The transverse-field Ising model on a closed ladder of 4 rungs with crossed diagonals, at Γ = 0.5

With Pauli matrices on 8 sites, H = C − Γ Σ Xᵢ and C = Σ J ZᵢZⱼ over 20 bonds:
J = −1 on the path 1–2–…–8, 1–4, 1–5, 1–6, 1–8, 2–5, 2–6, 2–7, 3–6, 3–7, 3–8, 4–7, 4–8, 5–8
Bound the lowest energy E₀.

Bounds are rounded outwards (lower ones down, upper ones up), and the values g(b) are rounded down before they are summed. Errors come from the printed bounds.

C is least, −20, in 2 configurations, such as all up. So −20 − 8×0.5 = −24 ≤ E₀ ≤ −20. Give each site half of its bonds' energy, of size at most ½Σ|J|. Xᵢ anticommutes with that, so E₀ ≥ −8×√(0.5² + 2.5²) ≥ −20.397.

No off-diagonal element is positive, so E₀ ≥ min Hψ/ψ over configurations, for any ψ > 0 (Barta). Take ψ = r^(C/2) with r = 0.56. If flipping site i raises C by 2bᵢ, then Hψ/ψ = Σ g(bᵢ) with g(b) = −b/2 − 0.5×0.56ᵇ, which is at least −2.528 at b = 5, −1.588 at 3, −0.78 at 1, −0.393 at −1, −1.348 at −3, −6.579 at −5. The worst configuration at each value of C:
C | configurations | down spins of the worst | Hψ/ψ
−20 | 2 | {} | 8g(5) ≥ −20.224
−10 | 16 | {1} | 2g(5) + 5g(3) + g(−5) ≥ −19.575
−4 | 44 | {1,5} | 2g(5) + 4g(1) + 2g(−3) ≥ −10.872
−2 | 32 | {1,2,5} | 2g(3) + 2g(1) + 4g(−1) ≥ −6.308
0 | 32 | {1,3} | 2g(3) + 4g(1) + 2g(−5) ≥ −19.454
2 | 64 | {1,2,3} | 4g(1) + 2g(−1) + 2g(−3) ≥ −6.602
4 | 48 | {1,2,3,5} | 2g(1) + 4g(−1) + 2g(−3) ≥ −5.828
6 | 16 | {1,3,5} | g(3) + 4g(−1) + 2g(−3) + g(−5) ≥ −12.435
12 | 2 | {1,3,5,7} | 8g(−3) ≥ −10.784
So Barta's bound is E₀ ≥ −20.224.

The eigenvector certifies −20.200127 ≤ E₀ ≤ −20.200126. It has mean X ≈ 0.10, and weight ≈ 0.98 on the 2 minima of C. Optimized Barta and Rayleigh bounds, with sizes counted after symmetry, and errors from that upper end relative to the 0.200126 that it gains below −20:
  log ψ ∝ C (1 parameter): −20.212 (5.9%) and −20.187 (6.6%)
  a weight per bond (2 parameters): −20.2096 (4.7%) and −20.188 (6.1%)
  + ZᵢZⱼ at distance 2 (3 parameters): −20.2044 (2.1%) and −20.1947 (2.7%)
  + any function of each bᵢ (6 parameters): −20.200148 (0.011%) and −20.200114 (<0.01%)
Minimizing ⟨H⟩ subject only to ⟨O†O⟩ ≥ 0 needs no enumeration. It gives −20.232 (16%; 10 moments) with O spanned by 1 and single Paulis, −20.232 (16%; 19 moments) with bond ZZ too and −20.20030 (0.087%; 79 moments, 0.3 s) with all bond strings.

The two simple lower bounds at other fields, each retuned:
Γ | anticommutation ≥ | r | Barta ≥ | E₀ ≤
0.25 | −20.10 | 0.49 | −20.06 | −20.05
1 | −21.55 | 0.646 | −20.91 | −20.80
3 | −31.25 | 0.8325 | −29.60 | −27.71
10 | −82.47 | 0.949 | −81.61 | −80.58